Certifying the spin gap of a C₁₂H₁₂ cation with one hexagon in the Hubbard model

The neutral parent is C₁₂H₁₂, with the SMILES [CH2]C(=C)C=C1C([CH2])=CC=CC1=C. Its 12 carbons, numbered in that order, have one π orbital each, and the 12 bonds are 1–2–3, 4–5–6–7, 8–9–10–11–12, 2–4, 5–11 and 6–8. The Hamiltonian is H = −t Σ hᵢⱼ + U Σ nᵢ↑nᵢ↓, where hᵢⱼ = Σσ (c†ᵢσ cⱼσ + h.c.) hops along a bond. Here t = 1 and U = 1, so energies are in units of t.

For 11 π electrons in this finite lattice model, E(S) is the lowest energy with total spin S. Which spin lies lowest, and by how much?

Bounds are rounded outwards (lower ones down, upper ones up). Gaps and percentages come from the rounded numbers.

The Hückel levels are ±2.309, ±1.759, ±1.414, ±1.183, ±0.416 and 0 (twice), so 11 free electrons leave an open shell, with one in the two orbitals at 0. That level is spanned by |1⟩ − |3⟩ and |7⟩ − |8⟩ + |10⟩ − |12⟩, which share no atom. The table has the first four of the six possible spins.

S | multiplets | free electrons | E(S) ≤ (Lanczos vector)
1/2 | 339,768 | −14.16 | −11.963
3/2 | 283,140 | −13.75 | −11.709
5/2 | 94,380 | −12.15 | −10.417
7/2 | 13,728 | −9.55 | −8.238

The trial states suggest Δ = E(3/2) − E(1/2) ≈ 0.254, but a positive lower bound on Δ needs a lower bound on E(3/2) above −11.963. We minimize ⟨H⟩ over moments for which ⟨A†B⟩ is a positive semidefinite matrix, and verify the dual solution in interval arithmetic. The sector enters as ⟨A†Z⟩ = 0 for Z = Σnᵢ − 11 and the total Sᶻ − S and S⁺, which annihilate a multiplet's top state. Moments are averaged over the four permutations of the atoms that preserve H. Rung 0 draws A and B from 1, cᵢσ, nᵢ, nᵢ↑nᵢ↓, cᵢ↑cᵢ↓ and the spins Sᵢ, and each later rung adds a family, all together with adjoints, spin-rotated images and i ↔ j.

rung | added | moments | seconds | E(1/2) ≥ | E(3/2) ≥ | Δ ≥ | Δ ≤
0 | – | 467 and 467 | 0.8 | −14.164 | −13.748 | −1.785 | 2.455
1 | nᵢ↓cᵢ↑ on the 12 atoms | 669 and 669 | 1.3 | −12.272 | −11.865 | 0.098 | 0.563
2 | Sᶻᵢcⱼ↑ + S⁻ᵢcⱼ↓ on the 12 bonds | 1365 and 1365 | 6.6 | −12.119 | −11.786 | 0.177 | 0.410
3 | Sᶻᵢcₖ↑ + S⁻ᵢcₖ↓ on the 16 pairs i, k two bonds apart | 2944 and 2944 | 39 | −12.034 | −11.761 | 0.202 | 0.325
4 | nᵢcⱼ↑ on the 12 bonds | 4432 and 4432 | 115 | −12.026 | −11.749 | 0.214 | 0.317

Rung 1 is the first to prove Δ > 0, and the last bracket is 41% as wide as the expected gap. For the other spins, rung 1 without the condition on S⁺ gives E(S) ≥ −10.598 for all S ≥ 5/2. So the ground state is a doublet, and these bounds put every other spin at least 0.214 higher. The differences of each rung's two lower bounds, 0.407, 0.333, 0.273 and 0.277 from rung 1 on, are only estimates. At rung 2, a rotation-invariant mixture with only ⟨S²⟩ ≥ 15/4 has 694 moments and gives E(3/2) ≥ −12.148, a loss of 0.362. Keeping Sᶻ = 3/2 but dropping the condition on S⁺ gives −11.786, with no loss at these digits.

Some uncertified moments at rung 4, beside the symmetry-averaged trial states', are:

moment | S = 1/2, optimum | S = 1/2, trial | S = 3/2, optimum | S = 3/2, trial
⟨Sᶻ₁⟩ | 0.213 | 0.274 | 0.309 | 0.310
⟨Sᶻ₂⟩ | −0.022 | −0.033 | −0.025 | −0.028
⟨Sᶻ₄⟩ | 0.015 | 0.016 | 0.121 | 0.121
⟨Sᶻ₅⟩ | −0.004 | −0.014 | 0.039 | 0.037
⟨Sᶻ₆⟩ | −0.0003 | 0.002 | −0.004 | −0.009
⟨Sᶻ₇⟩ | 0.024 | −0.011 | 0.246 | 0.251
⟨Sᶻ₈⟩ | 0.020 | 0.0005 | 0.132 | 0.136
⟨Sᶻ₉⟩ | −0.0004 | 0.001 | 0.0004 | −0.006
⟨h₁₂⟩ | 1.232 | 1.247 | 1.169 | 1.174
⟨h₂₄⟩ | 0.878 | 0.847 | 0.992 | 0.986
⟨h₄₅⟩ | 1.426 | 1.466 | 1.177 | 1.181
⟨h₅₆⟩ | 0.825 | 0.805 | 0.918 | 0.918
⟨h₆₇⟩ | 1.389 | 1.418 | 1.248 | 1.254
⟨h₆₈⟩ | 1.033 | 1.025 | 1.053 | 1.052
⟨h₈₉⟩ | 1.312 | 1.316 | 1.290 | 1.299
electrons per orbital at −1.183 | 1.976 | 1.980 | 1.964 | 1.979
electrons per orbital at −0.416 | 1.831 | 1.923 | 1.017 | 0.997
electrons per orbital at 0.000 | 0.575 | 0.521 | 0.988 | 0.998
electrons per orbital at 0.416 | 0.047 | 0.049 | 0.050 | 0.023
electrons per orbital at 1.183 | 0.014 | 0.015 | 0.016 | 0.015

For other values of U the first rungs give these lower bounds on Δ.

U | E(1/2) ≤ | E(3/2) ≤ | difference | rung 1 | rung 2
2 | −10.206 | −10.044 | 0.162 | −0.336 | −0.074
4 | −7.767 | −7.697 | 0.070 | −1.080 | −0.488
8 | −5.426 | −5.420 | 0.006 | −1.704 | −0.832
16 | −3.905 | −3.921 | −0.016 | −1.900 | −0.908